Is there a complete gap above band 1 of a centred rectangular lattice with plane group c2mm?

An atom in the infinite continuum has H = −∇² + V with

V = −6 cos x cos y − 2 cos 2x cos 2y.

The coordinates are the phases bᵢ·r of the conventional cell's reciprocal basis, so ∇² = ∂x² + 0.75∂y², with energies in units of ħ²b₁²/2m. Reciprocal vectors G = (h, j) have integer entries with h + j even, and |G|² = h² + 0.75j². Bound Δ = min E₂(k) − max E₁(k), over the whole Brillouin zone of the primitive cell.

Bounds are rounded outwards (lower ones down, upper ones up), and squared distances are rounded up. Percentages and bounds on Δ come from the printed numbers, unless marked “before rounding” or “by slope”.

Term by term, V ≥ v = −(6×1 + 2×1) = −8. Treated as separate oscillators (uncertified), the wells give Δ ≈ 4.5.

well at (in units of π) | per primitive cell | V | curvatures κ | quanta √(2κ) | lowest level
(0, 0) | 1 | −8.00 | 10.5, 14.0 | 4.58, 5.29 | −3.07
(1/2, 1/2) | 2 | −2.00 | 1.71, 12.3 | 1.85, 4.96 | 1.41
(0, 1) | 1 | 4.00 | 1.50, 2.00 | 1.73, 2.00 | 5.87

Symmetry and time reversal leave 1/4 of the zone, a quadrilateral with corners Γ = (0, 0), (0, 1), (7/8, 0) and (1/8, 1), where |k|² ≤ 49/64. Plane waves up to a cutoff give upper bounds. On the rest H(k) ≥ d(G) = (|G| − |k|max)² − 8. If every d exceeds −0.3, subtracting Σ V|G⟩⟨G|V/(d + 0.3) over them (Schur) gives a lower matrix, whose levels below −0.3 are lower bounds at every k. Where a coarse search puts the edges, the two matrices give:

G² up to | waves | least d | E₁ at (0, 1) | E₂ at (0, 1)
4 | 9 | (√7 − 0.875)² − 8 ≈ −4.9 | ≤ −2.90, no lower bound | ≤ 0.17, no lower bound
12 | 23 | (√15.75 − 0.875)² − 8 ≈ 1.6 | [−4.24, −3.60] | [−1.16, −0.55]
27 | 47 | (√27.75 − 0.875)² − 8 ≈ 11.3 | [−3.6985, −3.6909] | [−0.681, −0.668]
52 | 99 | (√55.75 − 0.875)² − 8 ≈ 35.4 | [−3.69480, −3.69479] | [−0.67516, −0.67514]

With 99 waves, the symmetry points and corners show that Δ ≤ −0.67 + 3.7 = 3.03:

k | levels for V = 0 | E₁ | E₂
Γ | 0, 7/4 (×4) | [−3.72, −3.71] | [−0.36, −0.35]
(1/2, 1/2) | 7/16 (×2) | [−3.71, −3.70] | [−0.58, −0.57]
(0, 1) | 3/4 (×2) | [−3.70, −3.69] | [−0.68, −0.67]
(7/8, 0) | 0.77 (×3) | [−3.70, −3.69] | [−0.67, −0.66]

In between, use that H(k) − |k|² is affine in k. Cut the domain into six cells and freeze the lowest state of each centre. Its energy is at least E₁ and convex in k, so the corners prove E₁ ≤ −3.50:

corners | top Ritz value there
Γ, (0, 1), (1/16, 1/2) | −3.52, −3.50, −3.70
Γ, (7/16, 0), (1/2, 1/2) | −3.59, −3.66, −3.58
Γ, (1/2, 1/2), (1/16, 1/2) | −3.59, −3.58, −3.66
(1/16, 1/2), (0, 1), (1/8, 1) | −3.61, −3.66, −3.66
(1/16, 1/2), (1/2, 1/2), (1/8, 1) | −3.65, −3.61, −3.59
(7/16, 0), (7/8, 0), (1/2, 1/2) | −3.65, −3.60, −3.61

For E₂, cut the domain afresh, and in each cell add to the lower matrix a large multiple of the projector on the centre's lowest state. That has rank one, so the least eigenvalue μ is still at most E₂. For any point c, μ − |k − c|² is concave in k, so its least value at the corners bounds the whole cell. With rounded entries this gives E₂ ≥ −0.79:

corners | μ there | c | squared distance to c | least difference
Γ, (0, 1/2), (1/16, 1/2) | −0.44, −0.57, −0.57 | (0.03, 0.42) | 0.14, 0.01, 0.01 | −0.58
Γ, (1/2, 1/2), (1/16, 1/2) | −0.44, −0.63, −0.57 | (0.35, 0.37) | 0.23, 0.04, 0.10 | −0.67
Γ, (7/8, 0), (1/2, 1/2) | −0.39, −0.70, −0.66 | (0.61, 0.12) | 0.39, 0.09, 0.13 | −0.79
(0, 1/2), (0, 1), (1/16, 1/2) | −0.57, −0.76, −0.57 | (0, 1) | 0.19, 0, 0.20 | −0.77
(1/16, 1/2), (0, 1), (1/8, 1) | −0.63, −0.70, −0.69 | (0.02, 0.84) | 0.09, 0.02, 0.04 | −0.73
(1/16, 1/2), (1/2, 1/2), (1/8, 1) | −0.58, −0.58, −0.75 | (0.22, 0.88) | 0.14, 0.19, 0.02 | −0.77

Conversely, E₁ ≥ −3.694794 at (0, 1) and E₂ ≤ −0.675147 there too, so Δ ≤ 3.019647. The slack is the distance to that, as a share of its size. Now bisect the worst cell repeatedly, each half keeping its parent's bound if that is better. Here the corner values and distances aren't rounded. For comparison, the last column uses only that √(E + 8) has slope at most 1 in k, with at least as many cells.

cells | max E₁ ≤ | min E₂ ≥ | Δ ≥ | slack | time | Δ ≥, by slope
2 + 2 | −3.32 | −1.20 | 2.12 | 30% | 22 ms | −2.73
6 + 6 | −3.50 | −0.78 | 2.72 | 9.9% | 79 ms | −1.01
24 + 24 | −3.657 | −0.680 | 2.977 | 1.4% | 0.4 s | 1.19
100 + 100 | −3.6915 | −0.6752 | 3.0163 | 0.11% | 1.5 s | 2.27
400 + 100 | −3.694787 | −0.675152 | 3.019635 | 0.00040% | 2.9 s | 2.70

So 3.019635 ≤ Δ ≤ 3.019647, and the gap is complete. Before rounding, the cutoff's uncertainty in the two levels behind the upper bound makes up 64% of this interval. Discarding the cells whose bounds rule them out puts the maximum within 0.053 of (0, 1) and the minimum within 0.0079 of (0, 1), up to symmetry. The oscillator estimate is about 1.5 times the gap.

The same proof at other depths gives:

V scaled by | max E₁ | min E₂ | Δ
0.25 | [−0.02, −0.01] | [0.60, 0.62] | [0.61, 0.64]
0.5 | [−1.12, −1.10] | [0.38, 0.39] | [1.48, 1.51]
0.75 | [−2.36, −2.35] | [−0.07, −0.06] | [2.28, 2.30]
1 | [−3.694794, −3.694787] | [−0.675152, −0.675147] | [3.019635, 3.019647]